A sum of squares for the ionic Hubbard model on a triangle with three tails

The operator cᵢσ removes an electron of spin σ, with nᵢσ = c†ᵢσcᵢσ and nᵢ = nᵢ↑ + nᵢ↓. Summing over both spins, over all sites and over the bonds 1–2, 1–3, 1–4, 2–3, 2–5, 3–6, H = −Σ t(c†ᵢσcⱼσ + h.c.) + Σ U nᵢ↑nᵢ↓ + Σ ε nᵢ. There are N particles. Enclose the lowest eigenvalue E₀ for
  (a) t = −1 on 1–2, 1–3, 2–3 and 2 elsewhere; U = 3; ε = 0 on sites 1, 2, 3 and 2 elsewhere; N = 2
  (b) t = 1; U = −2; ε = 0 on sites 1, 2, 3 and 2 elsewhere; N = 2

Bounds are rounded outwards (lower ones down, upper ones up). Unless stated otherwise, percentages come from the rounded numbers as printed.

(a) The aim is to write the energy as a constant plus squares A†A, whose means cannot be negative. H is unchanged by complex conjugation, ↑ ↔ ↓ and the site permutations (1 2 3)(4 5 6) and (1 2)(4 5). Average the ground state over the group that these generate, and write ≃ between operators that then have equal means. Then H ≃ 12n₄↑ + 12c†₁↑c₂↑ − 24c†₁↑c₄↑ + 9n₁↑n₁↓ + 9n₄↑n₄↓. Take
  A₁ = c₁↑ + c₂↑ + c₃↑
    A₁†A₁ = n₁↑ + n₂↑ + n₃↑ + (c†₁↑c₂↑ + c†₁↑c₃↑ + c†₂↑c₃↑ + h.c.) ≃ 3n₁↑ + 6c†₁↑c₂↑
  A₂ = n₄↑n₄↓
    A₂² = n₄↑n₄↓
  A₃ = 2n₄↓ − c†₄↓c₁↓ (a G condition, as squares of one-body operators are called)
    A₃†A₃ = n₁↓ + 4n₄↓ − n₁↓n₄↓ − (2c†₁↓c₄↓ + h.c.) ≃ n₁↑ + 4n₄↑ − 4c†₁↑c₄↑ − n₁↑n₄↑
  A₄ = n₁↑n₁↓
    A₄² = n₁↑n₁↓
  (Σn − 2) ≃ −2 + 6n₁↑ + 6n₄↑, whose mean is 0
Let W = 2A₁†A₁ + 9A₂² + 6A₃†A₃ + 9A₄² − 2(Σn − 2), and compare it with the energy term by term:
operator | coefficient in W | in H
c†₁↑c₂↑ | 2·6 = 12 | 12
c†₁↑c₄↑ | 6·(−4) = −24 | −24
n₁↑n₁↓ | 9 | 9
n₄↑n₄↓ | 9 | 9
n₄↑ | 6·4 − 2·6 = 12 | 12
n₁↑ | 2·3 + 6 − 2·6 = 0 | 0
n₁↑n₄↑ | 6·(−1) = −6 | 0
1 | −2·(−2) = 4 | 0
So H ≃ W − 4 + 6n₁↑n₄↑. As ⟨W⟩ ≥ 0 and products of n's have means in [0, 1] and the other terms in [−½, ½], E₀ ≥ −4.

For an upper bound, take the product (unnormalized; a ket lists its sites' occupations 0, ↑, ↓ or 2, and its own creation operators stand in the order of those sites, ↑ before ↓):
  2|↑000⟩ − 2|0↑00⟩ + |00↑0⟩ − |000↑⟩ on sites 1, 2, 4 and 5, with ⟨c†₁↑c₂↑⟩ = −2/5, ⟨c†₁↓c₂↓⟩ = ⟨c†₁↓c₄↓⟩ = ⟨c†₂↓c₅↓⟩ = ⟨n₁↑n₁↓⟩ = ⟨n₂↑n₂↓⟩ = ⟨n₄↑n₄↓⟩ = ⟨n₅↑n₅↓⟩ = ⟨n₄↓⟩ = ⟨n₅↓⟩ = 0, ⟨c†₁↑c₄↑⟩ = ⟨c†₂↑c₅↑⟩ = 1/5, ⟨n₄↑⟩ = ⟨n₅↑⟩ = 1/10
  3|↑0⟩ + 2|0↑⟩ on sites 3 and 6, with ⟨c†₃↑c₆↑⟩ = 6/13, ⟨c†₃↓c₆↓⟩ = ⟨n₃↑n₃↓⟩ = ⟨n₆↑n₆↓⟩ = ⟨n₆↓⟩ = 0, ⟨n₆↑⟩ = 4/13
The blocks are created one after another. Between two of them, hopping has mean 0, and densities are independent. This gives 2·(−2/5) − 8·(1/5) − 4·(6/13) = −276/65 from the hopping, 0 from the interaction and 4·(1/10) + 2·(4/13) = 66/65 from the site terms. So ⟨H⟩ = −42/13 ≤ −3.2307.

Hence −4 ≤ E₀ ≤ −3.2307, a gap of 18% of the energy that the trial state gains by hopping (4.246). Numerically (uncertified) E₀ ≈ −4.0000, so the upper bound has all of the slack.

(b) Average as before. Then H ≃ 12n₄↑ − 12c†₁↑c₂↑ − 12c†₁↑c₄↑ − 6n₁↑n₁↓ − 6n₄↑n₄↓. Take
  A₁ = n₅↑ − 9n₅↓ − 2c†₂↓c₅↓ + 2c†₅↓c₂↓ (a G condition)
    A₁†A₁ = 4n₂↓ + n₅↑ + 85n₅↓ − 8n₂↓n₅↓ − 18n₅↑n₅↓ − (18c†₂↓c₅↓ + h.c.) ≃ 4n₁↑ + 86n₄↑ − 36c†₁↑c₄↑ − 8n₁↑n₄↑ − 18n₄↑n₄↓
  A₂ = 8n₂↑ − 4n₂↓ + 3c†₁↑c₂↑ − 6c†₂↑c₁↑ − 4n₁↑n₁↓
    A₂†A₂ = 36n₁↑ + 73n₂↑ + 16n₂↓ + 16n₁↑n₁↓ − 45n₁↑n₂↑ − 64n₂↑n₂↓ − 64n₁↑n₁↓n₂↑ + 32n₁↑n₁↓n₂↓ − (48c†₁↑c₂↑ + 12n₁↓c†₁↑c₂↑ − 12n₂↓c†₁↑c₂↑ + h.c.) ≃ 125n₁↑ − 96c†₁↑c₂↑ − 48n₁↑n₁↓ − 45n₁↑n₂↑ − 32n₁↑n₁↓n₂↑
  (Σn − 2) ≃ −2 + 6n₁↑ + 6n₄↑, whose mean is 0
Let W = 8A₁†A₁ + 3A₂†A₂ − 68(Σn − 2):
operator | in W | in 24H
c†₁↑c₂↑ | 3·(−96) = −288 | −288
c†₁↑c₄↑ | 8·(−36) = −288 | −288
n₁↑n₁↓ | 3·(−48) = −144 | −144
n₄↑n₄↓ | 8·(−18) = −144 | −144
n₄↑ | 8·86 − 68·6 = 280 | 288
n₁↑n₄↑ | 8·(−8) = −64 | 0
n₁↑ | 8·4 + 3·125 − 68·6 = −1 | 0
n₁↑n₁↓n₂↑ | 3·(−32) = −96 | 0
n₁↑n₂↑ | 3·(−45) = −135 | 0
1 | −68·(−2) = 136 | 0
So 24H ≃ W − 136 + n₁↑ + 8n₄↑ + 135n₁↑n₂↑ + 64n₁↑n₄↑ + 96n₁↑n₁↓n₂↑. Thus E₀ ≥ −17/3 ≥ −5.6667.

For an upper bound, fill the orbital (4, 4, 4, 1, 1, 1) with both spins. Then γᵢⱼ = ⟨c†ᵢcⱼ⟩ for one spin is the sum of vᵢvⱼ/|v|² over the orbitals v, so γ₁₁ = γ₂₂ = γ₃₃ = γ₁₂ = γ₁₃ = γ₂₃ = 16/51, γ₄₄ = γ₅₅ = γ₆₆ = 1/51, γ₁₄ = γ₂₅ = γ₃₆ = 4/51. By Wick's theorem, ⟨nᵢnⱼ⟩ = γᵢᵢγⱼⱼ − γᵢⱼ², without the last term for opposite spins, so ⟨n₁↑n₁↓⟩ = ⟨n₂↑n₂↓⟩ = ⟨n₃↑n₃↓⟩ = 256/2601, ⟨n₄↑n₄↓⟩ = ⟨n₅↑n₅↓⟩ = ⟨n₆↑n₆↓⟩ = 1/2601. This gives −12·(16/51) − 12·(4/51) = −80/17 from the hopping, −6·(256/2601) − 6·(1/2601) = −514/867 from the interaction and 12·(1/51) = 4/17 from the site terms. So ⟨H⟩ = −4390/867 ≤ −5.0634.

Hence −5.6667 ≤ E₀ ≤ −5.0634, a gap of 13% of the energy that the trial state gains by hopping (4.706). Numerically E₀ ≈ −5.2256, so the lower bound has 73% of the slack. Of the unrounded lower bound's slack in the ground state, in shares rounded to add up, the squares in turn hold 6%, 90%, and the leftover terms 4%.